When does the finite-range well r²(1 − r⁴)² first bind in the s wave? Pointwise and averaged bounds

Take H = −∇² − g v(r) (ħ = 1, mass ½) in the continuum in three dimensions, with v(r) = r²(1 − r⁴)² for r < 1 and v = 0 beyond. Bound states with ℓ = 0 appear at g = g₁, g₂, …. Write the radial function at zero energy as f, and bound g₁ by iterating from f₀ = 1. Compare the start 1 − r/2, and the case of ℓ = 1.

Bounds are rounded outwards (lower ones down, upper ones up), and Temple's parameter ρ is rounded down. Errors and gaps come from the printed numbers.

Let h = Gf be the bounded solution of −h″ − 2h′/r = v f on r ≤ 1 with h′(1) = −h(1), which joins on to the radial function 1/r outside. G has a positive kernel and eigenvalues 1/gⱼ, so g₁ lies between the extremes of f/Gf for any positive f (Collatz–Wielandt). Put fₙ₊₁ = Gfₙ.

v f₀ = r² − 2r⁶ + r¹⁰
f₁ = 1/12 − r⁴/20 + r⁸/36 − r¹²/156
f₀/f₁ has its minimum 1/(1/12) = 12 at r = 0, and has its maximum 1/(32/585) = 585/32 = 18.28125 at r = 1. Indeed f₀ − 12f₁ = r⁴(117 − 65r⁴ + 15r⁸)/195 ≥ 0.
v f₁ = r²/12 − 13r⁶/60 + 19r¹⁰/90 − 131r¹⁴/1170 + 19r¹⁸/468 − r²²/156
f₂ = 343/56160 − r⁴/240 + 13r⁸/4320 − 19r¹²/14040 + 131r¹⁶/318240 − 19r²⁰/196560 + r²⁴/93600
f₁/f₂ has its minimum (1/12)/(343/56160) = 4680/343 ≈ 13.644 at r = 0, and has its maximum (32/585)/(4096/1044225) = 1785/128 ≈ 13.945 at r = 1. Then f₃ is found in the same way, but not written out.

G is symmetric, so aᵢ₊ⱼ = ∫₀¹ r² v fᵢ fⱼ dr depends only on i + j, and each aₖ/aₖ₊₁ is a Rayleigh quotient above g₁.
a₀ = 1/5 − 2/9 + 1/13 = 32/585 ≈ 0.05470085
a₁ = 1/60 − 13/540 + 19/1170 − 131/19890 + 19/9828 − 1/3900 = 4096/1044225 ≈ 0.003922526, a₀/a₁ = 1785/128 ≈ 13.94531
a₂ ≈ 0.00028369535, a₁/a₂ = 6904755/499384 ≈ 13.82654
a₃ ≈ 0.000020529276, a₂/a₃ = 53746203/3889280 ≈ 13.81906
a₄ ≈ 1.4856336×10⁻⁶, a₃/a₄ ≈ 13.81853

Temple's inequality needs a number ρ ≤ g₂. Here Tr G = ∫₀¹ r v dr = 1/12 ≈ 0.083333, so g₁ ≤ a₁/a₂ ≤ 13.83 gives g₂ ≥ 1/(1/12 − 1/13.83) ≥ 90.6. With ρ = 90.6, g₁ ≥ (ρaₖ₊₁ − aₖ)/(ρaₖ₊₂ − aₖ₊₁) if the numerator is positive, and k = 0 gives about 0.300680/0.0217803. The row for fₙ gives the extremes of fₙ₋₁/fₙ, and then Temple's lower and Rayleigh's upper bound from the unrounded moments up to a₂ₙ, each pair with its relative gap.

iterate | least ratio | greatest | gap/g₁ | Temple | Rayleigh | gap/g₁
f₁ | 12.0 | 18.3 | 46% | 13.805 | 13.8266 | 0.16%
f₂ | 13.64 | 13.95 | 2.2% | 13.818437 | 13.818533 | 0.00069%
f₃ | 13.804 | 13.8266 | 0.16% | 13.81849035 | 13.81849087 | 3.8×10⁻⁶%

A validated node count gives 13.81849063 < g₁ < 13.81849064, and g₂ ≈ 186.6. Measured from the middle of that interval, the last step divided the least ratio's error by 12 and Rayleigh's by 180. Knowing g₂ ≥ 186 would raise Temple's bound at f₂ to 13.81848989, and cut its error from 0.00039% to 5.4×10⁻⁶%.

Starting instead from f₀ = 1 − r/2:
v f₀ = r² − r³/2 − 2r⁶ + r⁷ + r¹⁰ − r¹¹/2
f₁ = 131/2340 − r⁴/20 + r⁵/60 + r⁸/36 − r⁹/90 − r¹²/156 + r¹³/364
f₀/f₁ has an interior minimum just above 13.57 at r ≈ 0.70, and has its maximum 1/(131/2340) = 2340/131 ≈ 17.863 at r = 0.
v f₁ = 131r²/2340 − 379r⁶/2340 + r⁷/60 + 43r¹⁰/234 − 2r¹¹/45 − 131r¹⁴/1170 + 341r¹⁵/8190 + 19r¹⁸/468 − 68r¹⁹/4095 − r²²/156 + r²³/364
f₂ = 104731/25989600 − 131r⁴/46800 + 379r⁸/168480 − r⁹/5400 − 43r¹²/36504 + r¹³/4095 + 131r¹⁶/318240 − 341r¹⁷/2506140 − 19r²⁰/196560 + 34r²¹/945945 + r²⁴/93600 − r²⁵/236600
f₁/f₂ has an interior minimum just above 13.804 at r ≈ 0.80, and has its maximum (131/2340)/(104731/25989600) = 4364920/314193 ≈ 13.892 at r = 0.
a₀ = 1/5 − 1/6 + 1/28 − 2/9 + 1/5 − 1/22 + 1/13 − 1/14 + 1/60 = 212/9009 ≈ 0.02353202
a₁ ≈ 0.001701728, a₀/a₁ ≈ 13.82831
a₂ ≈ 0.0001231445, a₁/a₂ ≈ 13.81895
So a₁/a₂ gives g₁ ≤ 13.81896, an error of 0.0034% instead of 0.059%, and f₁/f₂ lies between 13.804 and 13.893, a gap of 0.64% instead of 2.2%.

For ℓ = 1, the radial function is r f, −h″ − 4h′/r = v f with h′(1) = −3h(1), and aᵢ₊ⱼ = ∫₀¹ r⁴ v fᵢ fⱼ dr. From f₀ = 1:
v f₀ = r² − 2r⁶ + r¹⁰
f₁ = 1/36 − r⁴/28 + r⁸/44 − r¹²/180
f₀/f₁ has its minimum 1/(1/36) = 36 at r = 0, and has its maximum 1/(32/3465) = 3465/32 = 108.28125 at r = 1. Indeed f₀ − 36f₁ = r⁴(495 − 315r⁴ + 77r⁸)/385 ≥ 0.
v f₁ = r²/36 − 23r⁶/252 + 169r¹⁰/1386 − 601r¹⁴/6930 + 67r¹⁸/1980 − r²²/180
f₂ = 107/184800 − r⁴/1008 + 23r⁸/22176 − 169r¹²/249480 + 601r¹⁶/2106720 − 67r²⁰/910800 + r²⁴/116640
f₁/f₂ has its minimum (1/36)/(107/184800) = 15400/321 ≈ 47.975 at r = 0, and has its maximum (32/3465)/(4096/24530121) = 35397/640 ≈ 55.308 at r = 1.
a₀ = 1/7 − 2/11 + 1/15 = 32/1155 ≈ 0.02770563
a₁ = 1/252 − 23/2772 + 169/20790 − 601/131670 + 67/45540 − 1/4860 = 4096/8176707 ≈ 0.0005009352, a₀/a₁ = 35397/640 ≈ 55.30781
a₂ ≈ 9.54165073×10⁻⁶, a₁/a₂ = 34909875/664952 ≈ 52.49984
a₃ ≈ 1.83185478×10⁻⁷, a₂/a₃ ≈ 52.08738
a₄ ≈ 3.52174376×10⁻⁹, a₃/a₄ ≈ 52.01556
Tr G = 1/36 ≈ 0.027778 and g₁ ≤ a₁/a₂ ≤ 52.5 allow ρ = 114. Temple's quotient at f₂ is about 0.0000113415/(2.18293×10⁻⁷), so the moments give 51.955 ≤ g₁ ≤ 52.016, while f₁/f₂ lies between 47.9 and 55.4. These gaps are 0.12% and 14% of the node count's g₁ ≈ 52.00.